Three lower bounds compared for a quartic single well

A particle on the line has H = −d²/dx² + V with V = x⁴/2 − x³/20 − 2x (ħ²/2m = 1). E₀ is its lowest energy. Bound E₀ by a solvable potential, by a factorization and by Temple's inequality.

Bounds are rounded outwards (lower ones down, upper ones up), and energy variances are rounded up. Gaps, percentages and ratios of misses come from the rounded numbers as printed.

The harmonic potential V₀ = x² − 2x has levels eₙ = (2n + 1) − 1. Since
  V − V₀ + 3/5 = x⁴/2 − x³/20 − x² + 3/5 = (x + 1)²[(1/2)(x − 21/20)² + 9/800] + (3/80)(x − 1)² ≥ 0
min–max gives E₀ ≥ −3/5.

For real W(x), integrating ‖ψ′ + Wψ‖² by parts gives H = A†A + U, with A = d/dx + W and U = V + W′ − W². As A†A ≥ 0, E₀ ≥ inf U, and a number lies under U if the difference can be written with no negative term. With W = kx² + bx + a, U = (1/2 − k²)x⁴ − (2bk + 1/20)x³ − (2ak + b²)x² + (−2ab + 2k − 2)x + b − a², and inf U is largest near a = −0.810, b = 0.604 and k = 0.500. For W = x²/2 + 3x/5 − 4/5,
  W′ = x + 3/5 and W² = x⁴/4 + 3x³/5 − 11x²/25 − 24x/25 + 16/25
  U = x⁴/4 − 13x³/20 + 11x²/25 − x/25 − 1/25
  U + 1/15 = x⁴/4 − 13x³/20 + 11x²/25 − x/25 + 2/75 = (1/4)x²(x − 13/10)² + (7/400)(x − 8/7)² + 2/525 ≥ 0
so E₀ ≥ −1/15 > −0.067.

Let E₁ be the next level. The harmonic potential V₀ = 25x²/16 − 125x/64 has levels eₙ = (5/4)(2n + 1) − 625/1024. Since
  V − V₀ + 7/5 = x⁴/2 − x³/20 − 25x²/16 − 3x/64 + 7/5 = (1/2)(x² − x/20 − 8/5)² + (29/800)(x − 7/4)² + 23/2560 ≥ 0
min–max gives E₁ ≥ 3215/1024 − 7/5 = 8907/5120 > 5/3. If E₁ ≥ ρ, then (H − E₀)(H − ρ) ≥ 0, so a state of mean energy η < ρ and variance σ² gives Temple's bounds η − σ²/(ρ − η) ≤ E₀ ≤ η.

For ψ = (1 − x/3)φ with φ = e^(−3(x − 1)²/4), Hψ = (−x⁵/6 + 31x⁴/60 + 7x³/10 − 37x²/12 + 7x/4 + 1/4)φ. Averaging over the normalized φ², x is Gaussian with mean 1 and variance 1/3, so ⟨x⟩ = 1, ⟨x²⟩ = 4/3, ⟨x³⟩ = 2, ⟨x⁴⟩ = 10/3, ⟨x⁵⟩ = 6, ⟨x⁶⟩ = 104/9, ⟨x⁷⟩ = 212/9, ⟨x⁸⟩ = 1364/27, ⟨x⁹⟩ = 340/3 and ⟨x¹⁰⟩ = 2384/9. Then
  ‖ψ‖² = ⟨x²/9 − 2x/3 + 1⟩ = 4/27 − 2/3 + 1 = 13/27
  (ψ, Hψ) = ⟨x⁶/18 − 61x⁵/180 + 17x⁴/60 + 311x³/180 − 11x²/3 + 5x/3 + 1/4⟩ = 52/81 − 61/30 + 17/18 + 311/90 − 44/9 + 5/3 + 1/4 = 59/1620
  ‖Hψ‖² = ⟨x¹⁰/36 − 31x⁹/180 + 121x⁸/3600 + 394x⁷/225 − 5903x⁶/1800 − 311x⁵/120 + 1759x⁴/144 − 1253x³/120 + 73x²/48 + 7x/8 + 1/16⟩ = 596/81 − 527/27 + 41261/24300 + 83528/2025 − 76739/2025 − 311/20 + 8795/216 − 1253/60 + 73/36 + 7/8 + 1/16 = 13571/97200
so η = (59/1620)/(13/27) = 59/780 and σ² = (13571/97200)/(13/27) − (59/780)² < 0.285. Thus E₀ ≥ 59/780 − 0.285/(5/3 − 59/780) > −0.104.

So −0.067 ≤ E₀ ≤ 0.076, a gap of 9.0% of the zero-point energy (1.59). Numerically (uncertified) E₀ ≈ 0.0343. On the same scale the lower bounds −0.600, −0.067 and −0.104 miss it by 40%, 6.4% and 8.7%, and the upper by 2.6%. Here the factorization comes 0.1383/0.1013 ≈ 1.4 times closer than Temple's inequality.